Lowest level of a polyomino of 13 squares with free, attractive and repulsive walls

A B C D ·
E F G H ·
I J K L M

In the union of these 13 unit squares, a particle has the energy ∫|∇ψ|² + ∮αψ², so that ∂ψ/∂n + αψ = 0 on the boundary. Here α = 5 along the bottom of IJKLM; α = −0.5 along the right of DH and the right of M; and α = 0 (free, or Neumann) on every other wall. Bound the lowest eigenvalue λ, in the continuum, and decide its sign. How does λ respond to a change of one wall?

Bounds are rounded outwards (lower ones down, upper ones up). Gaps come from the printed numbers.

A constant ψ gives λ ≤ (5×5 − 0.5×3)/13 = 47/26. Along a straight run of squares, the energy per unit probability is at least the lowest level of an interval with the same length and end coefficients.

direction | runs | length | α at the ends | level ≥
along x | ABCD, EFGH | 4 | −0.5, 0 | −0.2667
along x | IJKLM | 5 | −0.5, 0 | −0.2565
along y | AEI, BFJ, CGK, DHL | 3 | 0, 5 | 0.2410
along y | M | 1 | 0, 5 | 1.7261

No square's two runs are cheaper than A's, so slicing gives λ ≥ −0.0257.

From above, try a piecewise bilinear ψ with these corner values:

 6  6  8 12 19  ·
 5  6  7 10 16  ·
 3  3  4  6  6  3
 1  1  1  1  1  1

Summed over A to M, ∫|∇ψ|² = (4 + 16 + 88 + 292 + 40 + 60 + 112 + 384 + 24 + 40 + 106 + 150 + 96)/6 = 706/3 and ∫ψ² = (1192 + 1648 + 3124 + 7456 + 670 + 930 + 1696 + 3432 + 156 + 202 + 376 + 516 + 318)/36 = 5429/9. The integral of ψ² is 1322/3 where α = −0.5 and 5 where α = 5. So λ ≤ 360/5429 ≤ 0.06632.

Hersch's method gives each shared edge its own number p, and adds p∫ψ² over that edge to the energy on one side and −p∫ψ² on the other, which changes nothing in total. Each square then separates into intervals with these Robin coefficients at their ends (α at walls), and λ is at least the lowest square's level. The table gives each interval's two coefficients and its ground state, with rounded constants and coordinates measured within the square, and adds up the exact levels, each rounded down.

square | x ends: ground state | y ends: ground state | level ≥
A | (0, −0.2): cosh(0.463x) | (0.26, 0): cos(0.489(1−y)) | −0.2141 + 0.2389 = 0.0248
B | (0.2, −0.35): cosh(0.481x + 0.44) | (0.28, 0): cos(0.506(1−y)) | −0.2314 + 0.2557 = 0.0243
C | (0.35, −0.45): cosh(0.516x + 0.83) | (0.32, 0): cos(0.537(1−y)) | −0.2663 + 0.2886 = 0.0223
D | (0.45, −0.5): cosh(0.529x + 1.3) | (0.34, 0): cos(0.552(1−y)) | −0.2796 + 0.3047 = 0.0251
E | (0, −0.21): cosh(0.475x) | (0.74, −0.26): cos(0.497y − 0.98) | −0.2256 + 0.2473 = 0.0217
F | (0.21, −0.33): cosh(0.444x + 0.51) | (0.74, −0.28): sin(0.468y + 0.56) | −0.1971 + 0.2187 = 0.0216
G | (0.33, −0.36): cosh(0.388x + 1.3) | (0.77, −0.32): sin(0.420y + 0.50) | −0.1503 + 0.1767 = 0.0264
H | (0.36, −0.5): cosh(0.579x + 0.73) | (1.22, −0.34): sin(0.598y + 0.46) | −0.3354 + 0.3576 = 0.0222
I | (0, −0.19): cosh(0.450x) | (5, −0.74): sin(0.479y + 0.095) | −0.2027 + 0.2293 = 0.0266
J | (0.19, −0.32): cosh(0.446x + 0.45) | (5, −0.74): sin(0.479y + 0.095) | −0.1994 + 0.2293 = 0.0299
K | (0.32, −0.34): cosh(0.360x + 1.4) | (5, −0.77): sin(0.396y + 0.079) | −0.1297 + 0.1567 = 0.0270
L | (0.34, 0.93): cos(1.04x − 0.32) | (5, −1.22): sinh(1.03y + 0.21) | 1.0882 − 1.0649 = 0.0233
M | (−0.93, −0.5): cosh(1.30(1−x) − 0.40) | (5, 0): cos(1.31(1−y)) | −1.6938 + 1.7261 = 0.0323

Hence λ ≥ 0.0216, set by F. Subdividing tightens this. Each row below uses the optimal p on its grid for the lower bound, and Rayleigh–Ritz with piecewise biquadratic functions for the upper one. The best trial state's kinetic energy is 0.411. Graded parts grow as 1:3:5:… from both ends.

parts per side | numbers p | functions | lower | upper | gap/kinetic energy | time
1 | 18 | 69 | 0.0242 | 0.0355 | 2.7% | 9 ms
2 equal | 88 | 241 | 0.0283 | 0.0337 | 1.3% | 30 ms
4 graded | 384 | 897 | 0.0312 | 0.0328 | 0.39% | 50 ms
8 graded | 1600 | 3457 | 0.03219 | 0.03260 | 0.10% | 0.2 s
16 graded | 6528 | 13569 | 0.03245 | 0.03257 | 0.029% | 0.9 s

The attraction is too weak to pull λ below zero, which the printed certificate is the first to prove.

With a single wall changed, the same two methods give these enclosures of λ, for each of the six walls.

wall | α | lower | upper
bottom of IJKLM | 5 → 0 | −0.2609 | −0.2608
right of DH | −0.5 → 0 | 0.2528 | 0.2529
right of M | −0.5 → 0 | 0.03583 | 0.03603
top of M | 0 → ∞ | 0.0753 | 0.0809
left of AEI | 0 → ∞ | 0.08022 | 0.08044
top of ABCD | 0 → ∞ | 0.8289 | 0.8292